Lowest energy at 8 flux quanta per cell in a rectangular lattice with plane group pm

A spinless charge in the infinite plane has H = (−i∇ − A)² + V, with

V = −0.5 C₁ + 0.3 C₂ + 0.5 C₃
C₁ = cos y
C₂ = sin y
C₃ = cos x cos y

The coordinates are the phases bᵢ·r of the cell's reciprocal basis, so ∇² = ∂x² + 2∂y², with energies in units of ħ²b₁²/2m. Reciprocal vectors G = (h, j) have integer entries, and |G|² = h² + 2j². Lengths are in units of 1/b₁. The field B = curl A is uniform, and B times the cell's area is 2π × 8. Bound the bottom E₀ of the spectrum.

Bounds are rounded outwards (lower ones down, upper ones up) unless marked ≈, and the factors exp(−X/2) and √(1 − exp(−X)) below are rounded up. Percentages come from the printed numbers.

The cell's area is 4π²/√2, so B ≈ 1.8006326, and without V the Landau levels are (2n + 1)B. Term by term V ≥ −(0.5×1 + 0.3×1 + 0.5×1) = −1.3, and subdividing the cell proves V ≥ v = −1.05. Hence E₀ ≥ B + v ≥ 0.750. By the diamagnetic inequality, E₀ is also at least its value with no field, which plane waves put above −0.107. To mix the two, let K = (−i∇ − A)² ≥ B and write H = 0.9K + (0.1K + V). The bracket is at least the bottom of −0.1∇² + V, which plane waves put above −0.600. So E₀ ≥ 0.9B − 0.600 ≥ 1.020, better than either.

Let P project on the lowest Landau level. It turns a wave exp(iG·r) into exp(−X/2) times a unitary, with X = |G|²/2B. These are the waves of V and V²:

wave | G² | sum of coefficients' sizes ≤ | X | exp(−X/2) ≤
C₁ | 2 | 1 | 0.5554 | 0.758
C₂ | 2 | 1 | 0.5554 | 0.758
C₃ | 3 | 1 | 0.8330 | 0.660
C₄ = cos x | 1 | 1 | 0.278 | 0.871
C₅ = cos 2x | 4 | 1 | 1.111 | 0.574
C₆ = cos 2y | 8 | 1 | 2.22 | 0.330
C₇ = sin 2y | 8 | 1 | 2.22 | 0.330
C₈ = cos x cos 2y | 9 | 1 | 2.50 | 0.287
C₉ = cos x sin 2y | 9 | 1 | 2.50 | 0.287
C₁₀ = cos 2x cos 2y | 12 | 1 | 3.3322 | 0.189

So ‖PVP‖ ≤ 0.5×0.758 + 0.3×0.758 + 0.5×0.66 = 0.9364. Each wave leaks out of the level with amplitude √(1 − exp(−X)), so the squared coupling to higher levels is at most (0.5×0.653 + 0.3×0.653 + 0.5×0.752)² ≤ 0.808. It's also at most ‖PV²P‖, and
V² = 0.2325 − 0.25 C₄ + 0.0625 C₅ + 0.1425 C₆ − 0.15 C₇ − 0.25 C₈ + 0.15 C₉ + 0.0625 C₁₀
makes that at most 0.2325 + 0.25×0.871 + 0.0625×0.574 + 0.1425×0.33 + 0.15×0.33 + 0.25×0.287 + 0.15×0.287 + 0.0625×0.189 ≤ 0.710. The two blocks of H are at least B − 0.9364 ≥ 0.8642 and 3B + v ≥ 4.3518. The 2×2 matrix with that diagonal and squared coupling 0.71 gives E₀ ≥ 0.671, which is no improvement. From above, the level's Gaussian state damps each wave by exp(−X). Centred at (1, 11/6)π, where C₁ ≈ 0.866, C₂ ≈ −0.500 and C₃ ≈ −0.866, it gives E₀ ≤ 1.278.

The unitaries for (1, 0) and (0, 1) commute up to exp(±2πi × 1/8), so they reduce to 8×8 clock and shift matrices, times phases exp(iθ₁) and exp(iθ₂). Now let P keep N levels. At each θ, Ritz's method gives an upper bound. Any E < (2N + 1)B + v is a lower one if no eigenvalue falls below it on subtracting [PV²P − (PVP)²]/[(2N + 1)B + v − E] (Schur). The best state's energy is stationary in θ, so a grid of half-spacing δ misses it by at most ½Σ|V(G)|(|h| + |j|)²δ² ≈ 1.29δ², an allowance that the lower bounds include.

N | (2N + 1)B + v | E₀ ≥ | E₀ ≤ | width/(B − E₀) | allowance for θ | time
1 | 4.35 | 1.170 | 1.215 | 7.3% | 0.00061 | 0.3 s
2 | 7.95 | 1.1855 | 1.1934 | 1.3% | 6.8×10⁻⁵ | 2.7 s
4 | 15.16 | 1.18690 | 1.18709 | 0.031% | 6.8×10⁻⁵ | 4.2 s
8 | 29.56 | 1.186919 | 1.186989 | 0.011% | 6.8×10⁻⁵ | 11 s

So 1.186919 ≤ E₀ ≤ 1.186989, and the lattice lowers the energy by between 0.613643 and 0.613714. The lowest level's upper bound alone finds 95% of the proved 0.613643. At other fields:

flux quanta | B | E₀ | B − E₀
0 | 0 | [−0.107, −0.106] | [0.106, 0.107]
4 | 0.9003 | [0.468, 0.472] | [0.428, 0.433]
8 | 1.8006326 | [1.186919, 1.186989] | [0.613643, 0.613714]
16 | 3.6013 | [2.817, 2.819] | [0.782, 0.785]